Frustrating spins 1 on a polyhedron of 4 triangles, 2 quadrilaterals and 2 pentagons

All 9 sites have spin s = 1. H = Σ J Sᵢ·Sⱼ over 15 bonds:
J = 1 on 1–2, 1–5, 1–7, 2–3, 3–4, 3–7, 4–9, 5–6, 6–7, 6–8, 7–9, 8–9
J = x on 2–7, 4–5, 7–8
As x rises from 0, bound the first point x* at which the ground state's total spin changes.

Bounds are rounded outwards (lower ones down, upper ones up), and the intercepts and slopes of the states' lines are rounded up. Percentages come from the printed bounds.

Write H = A + xB. For x ≤ 0, Lieb–Mattis applies to the sublattices {1,3,6,9} and {2,4,5,7,8}, of spins 4×1 = 4 and 5×1 = 5, so S = 1. Let E be the lowest energy with S = 1, and F that of the other 9 sectors. Certified diagonalization (0.6 s) gives, at x = 0:
S | multiplets | energy ≥ | slope ⟨B⟩ ≤
0 | 232 | −13.845 | 0.748
1 | 603 | −15.423 | 2.683
2 | 750 | −14.183 | 2.682
3 | 672 | −12.338 | 2.672
4 | 468 | −9.900 | 2.638
The 5 sectors left out have energy ≥ −6.878.

Split B into solvable pieces, with S(…) summing spins:
  S₇·S(2,8) ≥ −1×(2 + 1) = −3
  S₄·S₅ ≥ −1×(1 + 1) = −2
So B ≥ −3 − 2 = −5. By Weyl, F ≥ −14.183 − 5x while E's state at x = 0 gives E ≤ −15.422 + 2.683x, so x* ≥ 1.239/7.683 ≥ 0.161.

E and F are concave, so they lie above their chords and below their states' lines ⟨A⟩ + x⟨B⟩. The spin holds while one of E's lines is under F's chords, and has changed once one of F's lines is under E's chords. A coarse scan first finds the spin changed at x = 1, so start there.
x = 1: E ≥ −12.969 with line −14.82 + 1.852x, and F ≥ −13.181 (S = 0) with line −13.727 + 0.547x.
  −14.82 + 1.852x minus F's chord is −0.637 at 0 and 0.213 at 1, so x* ≥ 1×0.637/0.85 ≥ 0.74.
  −13.727 + 0.547x minus E's chord is 1.696 at 0 and −0.211 at 1, so x* ≤ 1×1.696/1.907 ≤ 0.89.
x = 0.8: E ≥ −13.393 with line −15.224 + 2.291x, and F ≥ −13.297 (S = 0) with line −13.781 + 0.607x.
  [0, 0.8] is safe: at worst, at 0.8, −13.391 < −13.297.
  −15.224 + 2.291x minus F's chord is −0.0942 at 0.8 and 0.248 at 1, so x* ≥ 0.8 + 0.2×0.0942/0.3422 ≥ 0.8550.
  −13.781 + 0.607x minus E's chord is 0.0976 at 0.8 and −0.205 at 1, so x* ≤ 0.8 + 0.2×0.0976/0.3026 ≤ 0.8646.
x = 0.87: E ≥ −13.235 with line −15.1425 + 2.1927x, and F ≥ −13.2544 (S = 0) with line −13.7658 + 0.5879x.
  −15.1425 + 2.1927x minus F's chord is −0.09134 at 0.8 and 0.019549 at 0.87, so x* ≥ 0.8 + 0.07×0.09134/0.110889 ≥ 0.8576.
  −13.7658 + 0.5879x minus E's chord is 0.09752 at 0.8 and −0.019327 at 0.87, so x* ≤ 0.8 + 0.07×0.09752/0.116847 ≤ 0.8585.

So 0.8576 ≤ x* ≤ 0.8585. The width is 0.10% of the lower end, and Weyl's bound reached 19% of that end. To first order in x, S = 0 would cross at (−13.845 + 15.423)/(2.683 − 0.748) ≈ 0.816. Classical spins start to cant near 0.667. Further diagonalization finds a ground state with S = 0 at x = 0.861 and 1; S = 1 at x = 1.5, 2, 3, 5 and 10.